Counting the bound states of the well 1/(r(1 + r)³)

In the continuum in three dimensions, H = −∇² + V(r) (ħ = 1, mass ½), with V(r) = −600/(r(1 + r)³). For E = 0, −500 and −2000, limit the number N(ℓ) of levels below E with angular momentum ℓ, and the total Σ(2ℓ + 1)N(ℓ).

Limits and their constants are rounded outwards to the digits shown (lower ones down, upper ones up), before being turned into whole counts; bounds on q may have an extra margin. The tables' limits and the percentages come from the printed numbers.

In t = ln r, N(ℓ) counts the levels of −d²/dt² − q below −λ², where λ = ℓ + ½ and q = r²(E − V). At E = 0, q = 600r/(1 + r)³, which peaks at r ≈ 0.50. As q ≤ 88.89 ≤ 9.5², only ℓ ≤ 8 can count (Hardy). Each nodal interval needs its own share of ∫q₊^p dt, where q₊ = max(q, 0) (Bargmann for p = 1, otherwise Glaser–Martin–Grosse–Thirring):
∫q₊ dt = 300, times 1/2, gives N ≤ 150.0/λ
∫q₊² dt = 18000, times 3/16, gives N ≤ 3375/λ³
∫q₊⁴ dt = 1080000000/11 ≈ 9.8182×10⁷, times 945/8192, gives N ≤ 11330000/λ⁷
∫√q₊ dt = 20√6 ≈ 48.990, times 2/π, gives N ≤ 31.19, as V is monotonic (Calogero–Cohn)
Solvable wells in t, with y ∝ r^b, give both limits. Pöschl and Teller's c + Ay/(1 + y)² has ⌈(√(A + b²/4) − 2√(λ² − c))/b − ½⌉ levels. A negative count means none. Interval arithmetic proves:
(a) Aimed at ℓ = 6, y = r/0.46 allows q ≥ −23.62 + 440y/(1 + y)², so N ≥ ⌈20.482 − 2√(λ² + 23.62)⌉.
(b) Aimed at ℓ = 0, y = (r/0.41)^(5/4) allows q ≥ −1.64 + 344y/(1 + y)², so N ≥ ⌈14.346 − 8√(λ² + 1.64)/5⌉.
(c) Aimed at ℓ = 6, y = (r/0.47)^(5/4) allows q ≤ 8.98 + 328y/(1 + y)², so N ≤ ⌈13.998 − 8√(λ² − 8.98)/5⌉ for λ² > 8.98.
(d) Aimed at ℓ = 0, y = r/0.43 allows q ≤ 364y/(1 + y)², so N ≤ ⌈18.586 − 2λ⌉.
The table has the three integral limits that depend on λ, which are to be rounded down, and the lettered ones, which are to be rounded up. Then come the range that all the limits prove, Calogero and Cohn's included, and the true N from a validated node count.
ℓ | p=1 | p=2 | p=4 | (a) | (b) | (c) | (d) | proved | N
0 | 300 | 27000 | 1460000000 | 10.71 | 12.14 | none | 17.59 | 13–18 | 15
1 | 100 | 1000 | 664000 | 10.30 | 11.19 | none | 15.59 | 12–16 | 13
2 | 60.0 | 216 | 18600 | 9.55 | 9.85 | none | 13.59 | 10–14 | 12
3 | 42.9 | 78.8 | 1770 | 8.50 | 8.38 | 11.11 | 11.59 | 9–12 | 10
4 | 33.4 | 37.1 | 304 | 7.23 | 6.86 | 8.63 | 9.59 | 8–9 | 8
5 | 27.3 | 20.3 | 74.5 | 5.80 | 5.31 | 6.62 | 7.59 | 6–7 | 7
6 | 23.1 | 12.3 | 23.2 | 4.24 | 3.74 | 4.77 | 5.59 | 5 | 5
7 | 20.0 | 8.00 | 8.49 | 2.60 | 2.17 | 2.998 | 3.59 | 3 | 3
8 | 17.7 | 5.50 | 3.54 | 0.89 | 0.59 | 1.28 | 1.59 | 1–2 | 2
The total, 477, is bracketed by 13 + 36 + 50 + 63 + 72 + 66 + 65 + 45 + 17 = 427 and 18 + 48 + 70 + 84 + 81 + 77 + 65 + 45 + 34 = 522. For ℓ ≤ 8, Bargmann alone allows 2676, and all the integrals 1322. Numerically, as λ rises from ½, N drops at λ ≈ 0.72373, 1.36156, 1.98966, 2.60998, 3.22385, 3.83221, 4.43579, 5.03516, 5.63077, 6.22301, 6.81220, 7.39860, 7.98244, 8.56392 and 9.14322. These have Σλ ≈ 74.96610 and Σλ³ ≈ 3374.998, which are 50% and 99.9999% of their Lieb–Thirring limits, 150.0 and 3375.

At E = −500, q = 600r/(1 + r)³ − 500r², which peaks at r ≈ 0.19 and vanishes at 0.420. As q ≤ 49.61 ≤ 7.5², only ℓ ≤ 6 can count. The integrals are about 107.1201, 3595.5, 6126700 and 23.447, so N ≤ 53.57/λ, 674.2/λ³, 706800/λ⁷ and 14.93.
Morse's c + A(2y − y²) has ⌈(√A − √(λ² − c))/|b| − ½⌉ levels.
(a) Aimed at ℓ = 0, y = r/0.19 allows q ≥ 49(2y − y²), so N ≥ ⌈6.500 − λ⌉.
(b) Aimed at ℓ = 0, y = (r/0.19)^(3/4) allows q ≤ 0.05 + 51(2y − y²), so N ≤ ⌈9.022 − 4√(λ² − 0.05)/3⌉.
ℓ | p=1 | p=2 | p=4 | (a) | (b) | proved | N
0 | 107.2 | 5400 | 90500000 | 6.00 | 8.43 | 6–9 | 7
1 | 35.8 | 200 | 41400 | 5.00 | 7.05 | 5–8 | 6
2 | 21.5 | 43.2 | 1160 | 4.00 | 5.71 | 4–6 | 5
3 | 15.4 | 15.8 | 110 | 3.00 | 4.37 | 3–5 | 4
4 | 11.91 | 7.40 | 18.92 | 2.00 | 3.03 | 2–4 | 3
5 | 9.74 | 4.06 | 4.65 | 1.00 | 1.70 | 1–2 | 2
6 | 8.25 | 2.46 | 1.45 | 0.00 | 0.37 | 0–1 | 1
The total, 140, is bracketed by 6 + 15 + 20 + 21 + 18 + 11 = 91 and 9 + 24 + 30 + 35 + 36 + 22 + 13 = 169.

At E = −2000, q = 600r/(1 + r)³ − 2000r², which peaks at r ≈ 0.088 and vanishes at 0.182. As q ≤ 25.51 ≤ 5.5², only ℓ ≤ 4 can count. The integrals are about 52.149, 890.68, 398550 and 16.131, so N ≤ 26.08/λ, 167.1/λ³, 45980/λ⁷ and 10.27.
(a) Aimed at ℓ = 0, y = r/0.088 allows q ≥ 25(2y − y²), so N ≥ ⌈4.500 − λ⌉.
(b) Aimed at ℓ = 3, y = (r/0.075)^(5/2) allows q ≤ 8.16 + 80y/(1 + y)², so N ≤ ⌈3.113 − 4√(λ² − 8.16)/5⌉ for λ² > 8.16.
(c) Aimed at ℓ = 0, y = (r/0.081)^(3/4) allows q ≤ 0.05 + 26(2y − y²), so N ≤ ⌈6.299 − 4√(λ² − 0.05)/3⌉.
ℓ | p=1 | p=2 | p=4 | (a) | (b) | (c) | proved | N
0 | 52.2 | 1340 | 5890000 | 4.00 | none | 5.71 | 4–6 | 5
1 | 17.4 | 49.6 | 2700 | 3.00 | none | 4.33 | 3–5 | 4
2 | 10.5 | 10.7 | 75.4 | 2.00 | none | 2.98 | 2–3 | 3
3 | 7.46 | 3.90 | 7.15 | 1.00 | 1.50 | 1.65 | 1–2 | 2
4 | 5.80 | 1.84 | 1.24 | 0.00 | 0.34 | 0.31 | 0–1 | 1
The total, 55, is bracketed by 4 + 9 + 10 + 7 = 30 and 6 + 15 + 15 + 14 + 9 = 59.